5-state Potts model on the checkerboard lattice, with J₁, J₂, J₂′ and J₃

The infinite checkerboard lattice consists of the integer points (x, y) with x + y odd, with metric R² = x² + y². Only symmetries that also keep the grid of points with x and y both even count. Each site has one of 5 colours s, and H = Σ J δ(sᵢ, sⱼ), counting each pair once, with couplings labelled by symmetry class.

class | R² | example | pairs per site
1 | 2 | (1,0) to (0,1) | 2
2 | 4 | (−1,0) to (1,0) | 1
2′ | 4 | (0,1) to (2,1) | 1
3 | 8 | (−1,0) to (1,2) | 2

Bound the ground-state energy per site, E₀, for (J₁, J₂, J₂′, J₃) = (−12, 8, 5, 3), (−12, 3, 5, 3), (−8, 1, 2, 1), (−10, 3, 6, 3) and (−4, 4, 3, −1).

With spatial averages P = ⟨δ(sᵢ, sⱼ)⟩, the energy per site is E = 2J₁P₁ + J₂P₂ + J₂′P₂′ + 2J₃P₃. An inequality that holds in every state of a small cluster can be averaged over all the cluster's symmetry images. That makes it a linear constraint on these moments in any configuration, periodic or not. Below, a, b, c, … are the values on a cluster's sites, in order, and brackets give the classes of their pairs. Each step adds a constraint that the last optimum violates, and minimizes E again. The steps were picked from a wider search, with the final certificate known.

For (−12, 8, 5, 3), E = −24P₁ + 8P₂ + 5P₂′ + 6P₃. Term by term, E ≥ −24 at the moments (P₁, P₂, P₂′, P₃) = (1, 0, 0, 0).
On the right triangle a (−1,0), b (1,0), c (0,1) [ac, bc in class 1; ab in 2], weights 1, 1, −1 give ⟨Σ N²⟩ = 3 − 4P₁ + 2P₂ ≥ 1, or L₁ = 1 − 2P₁ + P₂ ≥ 0. Here N is the total weight of the sites of one colour, and 5 integers with a given sum have the least Σ N² when as equal as possible. It was −1 at the last optimum; now linear programming gives E ≥ −16 at (1, 1, 0, 0).
On the straight row a (0,−1), b (1,0), c (2,1) [ab, bc in 1; ac in 3], weights 1, −1, 1 give ⟨Σ N²⟩ = 3 − 4P₁ + 2P₃ ≥ 1, or L₂ = 1 − 2P₁ + P₃ ≥ 0. It was −1; now E ≥ −12 at (1/2, 0, 0, 0).
On a (−1,0), b (1,0), c (0,1), d (1,2) [ac, bc, cd in 1; ab in 2; bd in 2′; ad in 3], weights 1, 1, −1, 1 give ⟨Σ N²⟩ = 4 − 6P₁ + 2P₂ + 2P₂′ + 2P₃ ≥ 1+1, or L₃ = 1 − 3P₁ + P₂ + P₂′ + P₃ ≥ 0. It was −1/2; now E ≥ −10 at (1, 1, 0, 1).
On (1,0), (0,1), (2,1) [ab, ac in 1; bc in 2′], weights −1, 1, 1 give ⟨Σ N²⟩ = 3 − 4P₁ + 2P₂′ ≥ 1, or L₄ = 1 − 2P₁ + P₂′ ≥ 0. It was −1; now E ≥ −29/3 at (2/3, 1/3, 1/3, 1/3).
On the centred square a (0,−1), b (2,−1), c (1,0), d (0,1), e (2,1) [ac, bc, cd, ce in 1; ad, be in 2; ab, de in 2′; ae, bd in 3], weights 1, 1, −2, 1, 1 give ⟨Σ N²⟩ = 8 − 16P₁ + 4P₂ + 4P₂′ + 4P₃ ≥ 1+1, or L₅ = 3 − 8P₁ + 2P₂ + 2P₂′ + 2P₃ ≥ 0. It was −1/3; now E ≥ −19/2 at (1/2, 0, 1/2, 0).
The certificate is E + 19/2 = 2L₁ + (5/2)L₅ + P₂ + P₃, in which no term is negative. From above, a search of periodic cells suggests colour 1 at (1,0), (0,1), (2,1), (1,2); colour 2 at (2,−1), (3,0), (−1,2), (0,3); colour 3 at (0,−1), (−1,0), (3,2), (2,3); otherwise colour 4, with periods (4,4), (4,−4) (16-site 2√2×2√2 cell). Per cell 16 of 32, 0 of 16, 8 of 16 and 0 of 32 pairs are alike, which matches the optimum, so E₀ = −19/2.
Relative to the ordering energy (a uniformly random configuration’s energy minus this one’s), −1 + 19/2 = 17/2, the gap went 171%, 76%, 29%, 5.9%, 2.0%, 0, and dropping one constraint reopens it to 5.9% (L₁) or 2.0% (L₅). For general couplings the multipliers are −J₁ − 2J₂′ on L₁, J₂′/2 on L₅, J₁ + J₂ + J₂′ on P₂ and 2J₃ − J₂′ on P₃. Varying J₂ alone, the proof holds for J₂ ≥ 7.

For (−12, 3, 5, 3), E = −24P₁ + 3P₂ + 5P₂′ + 6P₃. With L₁ to L₅, E ≥ −11 at (3/4, 1/2, 1/2, 1/2).
The certificate is E + 11 = L₁ + 4L₂ + 3L₄ + L₅. Take colour 1 where x − y ≡ 1, 3 mod 8; otherwise colour 2 (8-site cell). Per cell 12 of 16, 4 of 8, 4 of 8 and 8 of 16 pairs are alike, which matches the optimum, so E₀ = −11.
Relative to the ordering energy, −2 + 11 = 9, dropping one constraint reopens the gap to 5.6% (L₁), 22% (L₂), 17% (L₄) or 3.7% (L₅). The simpler choice of colour 1 everywhere has moments (1, 1, 1, 1), so the certificate's nonzero term is L₅ = 1, and it lies 1 above the lower bound.

For (−8, 1, 2, 1), E = −16P₁ + P₂ + 2P₂′ + 2P₃. With L₁ to L₅, E ≥ −11 at (1, 1, 1, 1).
The certificate is E + 11 = L₁ + 2L₂ + 2L₄ + 6(1 − P₁). Take colour 1 everywhere. Per cell 4 of 4, 2 of 2, 2 of 2 and 4 of 4 pairs are alike, which matches the optimum, so E₀ = −11.
Relative to the ordering energy, −11/5 + 11 = 44/5, dropping one constraint reopens the gap to 5.7% (L₁), 11% (L₂) or 11% (L₄). As P₃ = 1 + L₂ − 2(1 − P₁), and P₃ ≤ 1 always, any configuration within ε of E₀ has 1 − (1/3)ε ≤ P₃ ≤ 1.

For (−10, 3, 6, 3), E = −20P₁ + 3P₂ + 6P₂′ + 6P₃. With L₁ to L₅, E ≥ −17/2 at (1/2, 1/2, 0, 0).
The certificate is E + 17/2 = 3L₂ + L₄ + (3/2)L₅ + 2P₂′. Take colour 1 at (0,−1), (−1,0), (1,0), (0,1); colour 2 at (2,1), (1,2), (3,2), (2,3); colour 3 at (1,−2), (2,−1), (−2,1), (−1,2); otherwise colour 4, with periods (4,4), (4,−4) (16-site 2√2×2√2 cell). Per cell 16 of 32, 8 of 16, 0 of 16 and 0 of 32 pairs are alike, which matches the optimum, so E₀ = −17/2.
Relative to the ordering energy, −1 + 17/2 = 15/2, dropping one constraint reopens the gap to 6.7% (L₂) or 6.7% (L₄). Dropping just L₅ costs nothing. For general couplings the multipliers are 2J₃ − J₂ on L₂, −J₁ − J₂ − 2J₃ on L₄, J₂/2 on L₅ and J₁ + J₂′ + 2J₃ on P₂′. Varying J₃ alone, the proof holds for 2 ≤ J₃ ≤ 7/2. Below 2 the structure is beaten by colour 1 where x − y ≡ 1, 3 mod 8; otherwise colour 2 (8-site cell), with moments (3/4, 1/2, 1/2, 1/2).

For (−4, 4, 3, −1), E = −8P₁ + 4P₂ + 3P₂′ − 2P₃. With L₁ to L₅, E ≥ −6 at (1/2, 0, 0, 1).
The certificate is E + 6 = 4L₁ + 3P₂′ + 2(1 − P₃). Take colour 1 where x + y ≡ 1 mod 4; otherwise colour 2 (4-site √2×√2 cell). Per cell 4 of 8, 0 of 4, 0 of 4 and 8 of 8 pairs are alike, which matches the optimum, so E₀ = −6.
Relative to the ordering energy, −3/5 + 6 = 27/5, dropping one constraint reopens the gap to 9.3% (L₁). The simpler choice of colour 1 everywhere has moments (1, 1, 1, 1), so the certificate's nonzero term is P₂′ = 1, and it lies 3·1 = 3 above the lower bound.

The searches whose results were kept took under 0.01 s, with candidate clusters and inequalities already listed.